Order of two Bloch levels at Γ in a simple cubic lattice with space group P4̄3m

A particle in the infinite continuum has H = −∇² + V, with

V = −0.4 C₁ − 0.2 C₂ − 0.6 C₃ + 0.3 C₄
C₁ = cos x + cos y + cos z
C₂ = cos(x + y) + cos(x − y) + cyclic
C₃ = sin x sin y sin z
C₄ = cos 2x + cos 2y + cos 2z

Lengths are in units of a/2π and energies of (2πħ/a)²/2m, for a cube of side a. Reciprocal vectors G = (h, j, l) have integer entries, and |G|² = h² + j² + l².

At Bloch vector k = (0, 0, 0), sector A is odd under (x, y, z) → (−y, −x, z) and (−x, −y, z). Sector B is odd under (−y, −x, z) and (−y, x, −z). Bound their lowest levels, E_A and E_B, and Δ = E_B − E_A. “+ cyclic” adds the two images, under x → y → z → x, of all the terms before it in its sum.

Bounds are rounded outwards (lower ones down, upper ones up). Percentages and bounds on Δ come from the printed numbers.

Term by term V ≥ −(0.4×3 + 0.2×6 + 0.6×1 + 0.3×3) = −3.9, and subdividing the cell proves V ≥ v = −1.75.

Sector A has symmetrized waves of kinetic energy 1, 2, 2, …, of which 19 are needed.

function | kinetic energy t | mean square
f₁ = sin x + sin y | 1 | 1
f₂ = sin(x + y) | 2 | 1/2
f₃ = sin x sin z + sin y sin z | 2 | 1/2
f₄ = sin x cos z + sin y cos z | 2 | 1/2
f₅ = sin(x + y) cos z | 3 | 1/4
f₆ = sin 2x + sin 2y | 4 | 1
f₇ = sin(2x + y) + sin(x + 2y) | 5 | 1
f₈ = sin 2x sin z + sin 2y sin z | 5 | 1/2
f₉ = sin 2x cos z + sin 2y cos z | 5 | 1/2
f₁₀ = sin(2x − y) − sin(x − 2y) | 5 | 1
f₁₁ = sin x cos 2z + sin y cos 2z | 5 | 1/2
f₁₂ = sin(2x + y) sin z + sin(x + 2y) sin z | 6 | 1/2
f₁₃ = sin(2x + y) cos z + sin(x + 2y) cos z | 6 | 1/2
f₁₄ = sin(2x − y) sin z − sin(x − 2y) sin z | 6 | 1/2
f₁₅ = sin(x + y) cos 2z | 6 | 1/4
f₁₆ = sin(2x + 2y) | 8 | 1/2
f₁₇ = sin 3x + sin 3y | 9 | 1
f₁₈ = sin(2x + 2y) sin z | 9 | 1/4
f₁₉ = sin(3x + y) + sin(x + 3y) | 10 | 1

C₁f₁ = f₂ + f₄ + (1/2) f₆
C₂f₁ = 2 f₅ + (1/2) f₇ + f₉ + (1/2) f₁₀
C₃f₁ = (1/2) f₃ − (1/4) f₁₂ + (1/4) f₁₄
C₄f₁ = −(1/2) f₁ + (1/2) f₇ − (1/2) f₁₀ + f₁₁ + (1/2) f₁₇
Vf₁ = −0.15 f₁ − 0.4 f₂ − 0.3 f₃ − 0.4 f₄ − 0.4 f₅ − 0.2 f₆ + 0.05 f₇ − 0.2 f₉ − 0.25 f₁₀ + 0.3 f₁₁ + 0.15 f₁₂ − 0.15 f₁₄ + 0.15 f₁₇
C₁f₂ = (1/2) f₁ + f₅ + (1/2) f₇
C₂f₂ = f₄ + (1/2) f₆ + f₁₃ + (1/2) f₁₆
C₃f₂ = (1/4) f₈ − (1/4) f₁₈
C₄f₂ = f₁₅ + (1/2) f₁₉
Vf₂ = −0.2 f₁ − 0.2 f₄ − 0.4 f₅ − 0.1 f₆ − 0.2 f₇ − 0.15 f₈ − 0.2 f₁₃ + 0.3 f₁₅ − 0.1 f₁₆ + 0.15 f₁₈ + 0.15 f₁₉

So f₁ has energy θ = 1 − 0.15 = 0.85, and squared couplings (after normalization) w₂ = 0.4²/2 = 0.08, w₃ = 0.3²/2 = 0.045, w₄ = 0.4²/2 = 0.08, w₅ = 0.4²/4 = 0.04, w₆ = 0.2² = 0.04, w₇ = 0.05² = 0.0025, w₉ = 0.2²/2 = 0.02, w₁₀ = 0.25² = 0.0625, w₁₁ = 0.3²/2 = 0.045, w₁₂ = 0.15²/2 = 0.01125, w₁₄ = 0.15²/2 = 0.01125 and w₁₇ = 0.15² = 0.0225. Orthogonal to f₁ and f₂, H ≥ t + v ≥ 2 − 1.75 = 0.25. So E = 0.016 is a lower bound if the Schur complement of H − E on f₁ and f₂ is nonnegative. Each other function lowers that by at most the product of its couplings over t + v − E, which leaves [[a, b], [b, c]], with
a = 0.834 − 0.125/0.234 − 0.04/1.234 − 0.04/2.234 − 0.13/3.234 − 0.0225/4.234 − 0.0225/7.234 ≥ 0.2008
c = 0.992 − 0.02/0.234 − 0.04/1.234 − 0.01/2.234 − 0.05125/3.234 − 0.0425/4.234 − 0.005/6.234 − 0.005625/7.234 − 0.0225/8.234 ≥ 0.8394
|b| = |−0.2 − 0.04/0.234 − 0.04/1.234 − 0.02/2.234 + 0.01/3.234| ≤ 0.4093
As a > 0 and ac ≥ b², E_A ≥ 0.016. From above, f₁ + u f₂ has energy (0.85 − 0.4 u + u²)/(1 + 0.5 u²), and u = 0.33 gives E_A ≤ 0.785.

Sector B starts at t = 1, 2, 4, …, of which 13 are needed.

function | t | mean square
g₁ = cos x − cos y | 1 | 1
g₂ = cos x cos z − cos y cos z | 2 | 1/2
g₃ = cos 2x − cos 2y | 4 | 1
g₄ = cos 2x cos y − cos x cos 2y | 5 | 1/2
g₅ = cos 2x cos z − cos 2y cos z | 5 | 1/2
g₆ = cos x cos 2z − cos y cos 2z | 5 | 1/2
g₇ = cos 2x cos y cos z − cos x cos 2y cos z | 6 | 1/4
g₈ = sin 2x sin y sin z − sin x sin 2y sin z | 6 | 1/4
g₉ = cos 2x cos 2z − cos 2y cos 2z | 8 | 1/2
g₁₀ = cos 3x − cos 3y | 9 | 1
g₁₁ = sin 2x sin y sin 2z − sin x sin 2y sin 2z | 9 | 1/4
g₁₂ = cos 3x cos z − cos 3y cos z | 10 | 1/2
g₁₃ = cos x cos 3z − cos y cos 3z | 10 | 1/2

C₁g₁ = g₂ + (1/2) g₃
C₂g₁ = −g₁ + g₄ + g₅
C₃g₁ = (1/2) g₈
C₄g₁ = (1/2) g₁ − g₄ + g₆ + (1/2) g₁₀
Vg₁ = 0.35 g₁ − 0.4 g₂ − 0.2 g₃ − 0.5 g₄ − 0.2 g₅ + 0.3 g₆ − 0.3 g₈ + 0.15 g₁₀
C₁g₂ = (1/2) g₁ + (1/2) g₅ + (1/2) g₆
C₂g₂ = −g₂ + (1/2) g₃ + g₇ + (1/2) g₉
C₃g₂ = (1/4) g₁₁
C₄g₂ = g₂ − g₇ + (1/2) g₁₂ + (1/2) g₁₃
Vg₂ = −0.2 g₁ + 0.5 g₂ − 0.1 g₃ − 0.2 g₅ − 0.2 g₆ − 0.5 g₇ − 0.1 g₉ − 0.15 g₁₁ + 0.15 g₁₂ + 0.15 g₁₃

Here θ = 1 + 0.35 = 1.35, and w₂ = 0.4²/2 = 0.08, w₃ = 0.2² = 0.04, w₄ = 0.5²/2 = 0.125, w₅ = 0.2²/2 = 0.02, w₆ = 0.3²/2 = 0.045, w₈ = 0.3²/4 = 0.0225 and w₁₀ = 0.15² = 0.0225. Keeping g₁ and g₂, with E = 1.13 below 4 − 1.75:
a = 0.22 − 0.04/1.12 − 0.19/2.12 − 0.0225/3.12 − 0.0225/6.12 ≥ 0.083
c = 0.685 − 0.01/1.12 − 0.04/2.12 − 0.0625/3.12 − 0.005/5.12 − 0.005625/6.12 − 0.0225/7.12 ≥ 0.632
|b| = |−0.2 − 0.02/1.12 + 0.01/2.12| ≤ 0.214
As a > 0 and ac ≥ b², E_B ≥ 1.13. From above, g₁ + u g₂ has energy (1.35 − 0.4 u + 1.25 u²)/(1 + 0.5 u²), and u = 0.33 gives E_B ≤ 1.29.

So far 0.345 ≤ Δ ≤ 1.274, which already puts A lower. Now let P project on a sector's n functions of least kinetic energy, listed above or not. Ritz's upper bound ignores the rest. Schur's lower bound keeps the couplings to them, but lowers V to −1.75 among them. Aronszajn's lowers W = V + 1.75 ≥ 0 to WP(PWP)⁻¹PW, and also bounds the second level, which Temple's inequality needs.

sector | n | Ritz (upper) | Schur | Aronszajn | Temple | (upper − best lower)/splitting | time
A | 1 | 0.85 | −0.02 | 0.09 | no bound | 118% | 6 ms
A | 4 | 0.67 | 0.43 | 0.47 | −0.11 | 31% | 4 ms
A | 13 | 0.570 | 0.550 | 0.551 | 0.487 | 2.9% | 5 ms
A | 29 | 0.5569 | 0.5555 | 0.5555 | 0.5460 | 0.22% | 6 ms
A | 74 | 0.5557454 | 0.5557378 | 0.5557379 | 0.5556240 | 0.0012% | 18 ms
B | 1 | 1.35 | 0.17 | 0.21 | no bound | 177% | 4 ms
B | 3 | 1.27 | 1.15 | 1.16 | 1.03 | 17% | 4 ms
B | 8 | 1.2036 | 1.2005 | 1.2005 | 1.1878 | 0.48% | 4 ms
B | 20 | 1.20130 | 1.20117 | 1.20117 | 1.20011 | 0.020% | 5 ms
B | 46 | 1.20118507 | 1.20118463 | 1.20118464 | 1.20117763 | 6.7×10⁻⁵% | 8 ms

Hence 0.64543924 ≤ Δ ≤ 0.64544717, and A is lower. Among all the levels at this k (uncertified), E_A is shared by bands 2 to 4 and E_B is shared by bands 6 and 7.

First-order perturbation theory gives Δ = 0.5. Second order gives 0.85 − 0.205/1 − 0.04/2 − 0.04/3 − 0.13/4 − 0.0225/5 − 0.0225/8 ≈ 0.57185 for A, which is provably too high, by about 2.5% of |Δ|. For B it gives 1.35 − 0.08/1 − 0.04/3 − 0.19/4 − 0.0225/5 − 0.0225/8 ≈ 1.20185, which is provably too high, by about 0.10% of |Δ|.

Against E_A ≈ 0.55574, at n = 13 the Ritz value, 0.56938, is 0.01364 too high and the Schur bound, 0.55064, is 0.00510 too low. The omitted part of the state has mean kinetic energy 6.6 and mean potential −0.3 (uncertified), where the bound assumes −1.75. Giving every omitted function the least of their kinetic energies, 6, makes the Schur bound 0.54723, which multiplies its error by 1.7. Using the floor −3.9 instead makes the Schur bound 0.52776, which multiplies its error by 5.5.